Bounds on the spin states of a linear trimer of e_g ions with nine electrons

The cluster has six orbitals and nine electrons, with model parameters in eV:
- ions A and C: orbitals z² and x²−y² at ε = 0; U = 3, J = 0.7
- ion B: orbitals z² and x²−y² at ε = −0.5; U = 3, J = 0.7
Each atom has Σ εᵢnᵢ + U Σ nᵢ↑nᵢ↓, plus Kanamori's (U − 5J/2)nᵢnⱼ − 2J Sᵢ·Sⱼ + J(c†ᵢ↑c†ᵢ↓cⱼ↓cⱼ↑ + h.c.) for each pair of its orbitals. The hopping −t Σσ (c†ᵢσ cⱼσ + h.c.) has t = 1.4 for A(z²)–B(z²) and B(z²)–C(z²); t = 0.7 for A(x²−y²)–B(x²−y²) and B(x²−y²)–C(x²−y²).

E(S) is this finite model's lowest energy with total spin S, measured from 15 eV, the rounded minimum without hopping. Which spin is lowest, and how much of the Hilbert space does a proof need?

Bounds are rounded outwards (lower ones down, upper ones up). Unless stated otherwise, differences and percentages come from the printed numbers.

Write n(s) for an atom with n electrons and spin s. The atomic multiplets used below are
- A and C: 1(1/2) at 0; 2(1) at 0.9; 2(0) at 2.3 and 3.7; 3(1/2) at 5.5; 4(0) at 11
- B: 1(1/2) at −0.5; 2(1) at −0.1; 2(0) at 1.3 and 2.7; 3(1/2) at 4; 4(0) at 9

Sort the states of spin S into classes by the multiplet on each atom, merging classes that differ by a symmetry of the bond pattern. If a state's parts have lengths xₖ, then ⟨H⟩ ≥ Σ fₖxₖ² − 2Σ τₖₗxₖxₗ, where fₖ is class k's atomic energy and τₖₗ, for l < k, is the norm of the hopping between two classes. So this comparison matrix's lowest eigenvalue bounds E(S) from below. H also conserves the parity of the electron count in each of {A(z²), B(z²), C(z²)} and {A(x²−y²), B(x²−y²), C(x²−y²)}, so each parity sector can have its own matrix, and E(S) is at least the least of their bounds. Numerically a lowest state lies in (even, odd) for S = 1/2 and (odd, even) for S = 3/2. There the matrix has 12 classes for S = 1/2 and four classes for S = 3/2.

class | A B C | f | τ to earlier rows, S = 1/2 | τ to earlier rows, S = 3/2 | x² at the bound, S = 1/2 | true weight
1 | 3(1/2) 3(1/2) 3(1/2) | 0 | – | – | 0.420 | 0.395
2 | 3(1/2) 4(0) 2(1) | 0.4 | 1.64 to 1 | 2.10 to 1 | 0.092 | 0.141
3 | 4(0) 3(1/2) 2(1) | 0.9 | 1.40 to 2 | 0.700 to 2 | 0.065 | 0.105
4 | 4(0) 2(1) 3(1/2) | 1.4 | 1.85 to 1, 0.350 to 3 | 1.71 to 1, 1.40 to 3 | 0.128 | 0.131
5 | 3(1/2) 4(0) 2(0) | 1.8 | 1.92 to 1 | no such state | 0.064 | 0.042
6 | 4(0) 3(1/2) 2(0) | 2.3 | 1.36 to 4, 1.40 to 5 | no such state | 0.044 | 0.031
7 | 4(0) 2(0) 3(1/2) | 2.8 | 1.92 to 1, 1.36 to 3, 1.05 to 6 | no such state | 0.088 | 0.072
8 | 3(1/2) 4(0) 2(0) | 3.2 | 1.64 to 1 | no such state | 0.023 | 0.015
9 | 4(0) 3(1/2) 2(0) | 3.7 | 1.21 to 4, 0.783 to 7, 0.700 to 8 | no such state | 0.012 | 0.010
10 | 4(0) 2(0) 3(1/2) | 4.2 | 1.64 to 1, 1.21 to 3, 0.783 to 6, 0.350 to 9 | no such state | 0.039 | 0.030
11 | 4(0) 4(0) 1(1/2) | 5 | 1.71 to 3, 1.11 to 6, 0.495 to 9 | no such state | 0.006 | 0.009
12 | 4(0) 1(1/2) 4(0) | 6.5 | 2.42 to 4, 1.57 to 7, 0.700 to 10 | no such state | 0.019 | 0.019

With their entries unrounded, the matrices' lowest eigenvalues are at least −4.298 and −2.611. Next, keep all states below a cut in f. Alone they give an upper bound. Keeping their coupling to the rest, whose own block is replaced by floors from its comparison matrix, gives a lower bound. For S = 1/2 the cuts keep 24, 52 and 68 of 70 states. The last row is a verified diagonalization, and the others took 0.1 s in all.

method | E(1/2) | E(3/2)
classes by charge alone | ≥ −4.080 | ≥ −3.049
classes by multiplet | ≥ −4.644 | ≥ −3.049
classes by multiplet and parity | ≥ −4.298 | ≥ −2.611
cut at 1 eV | [−4.298, −1.811] | [−2.502, −1.987]
cut at 3 eV | [−3.390, −2.767] | [−2.502, −2.501]
cut at 6 eV | [−3.361, −3.194] | [−2.502, −2.501]
all states | [−3.3607, −3.3606] | [−2.5020, −2.5019]

For S = 1/2 the multiplet bound in the sector shown misses the last row's upper end by 0.9374 eV, or 28% of |E(1/2)|, which measures the gain from hopping. Making the true state's couplings between classes all negative accounts for 3% of the unrounded slack; that part is interference around loops of classes. Finer classes needn't help: for S = 1/2, splitting the charge classes by multiplet lowers the bound. The ground state is a doublet, and the quartet is 858.6 to 858.8 meV higher. Given its upper bound, the rows down to classes by charge alone already exclude the other spin shown.

With every hopping scaled, the bound by multiplet and parity and a numerical eigenvector give these brackets.

factor | E(1/2) | E(3/2) | width/|E(1/2)|
0.25 | [−0.607, −0.448] | [−0.452, −0.431] | 35%
0.5 | [−1.689, −1.287] | [−1.137, −1.086] | 31%
1.5 | [−7.088, −5.641] | [−4.125, −3.958] | 26%
2 | [−9.943, −8.003] | [−5.650, −5.427] | 24%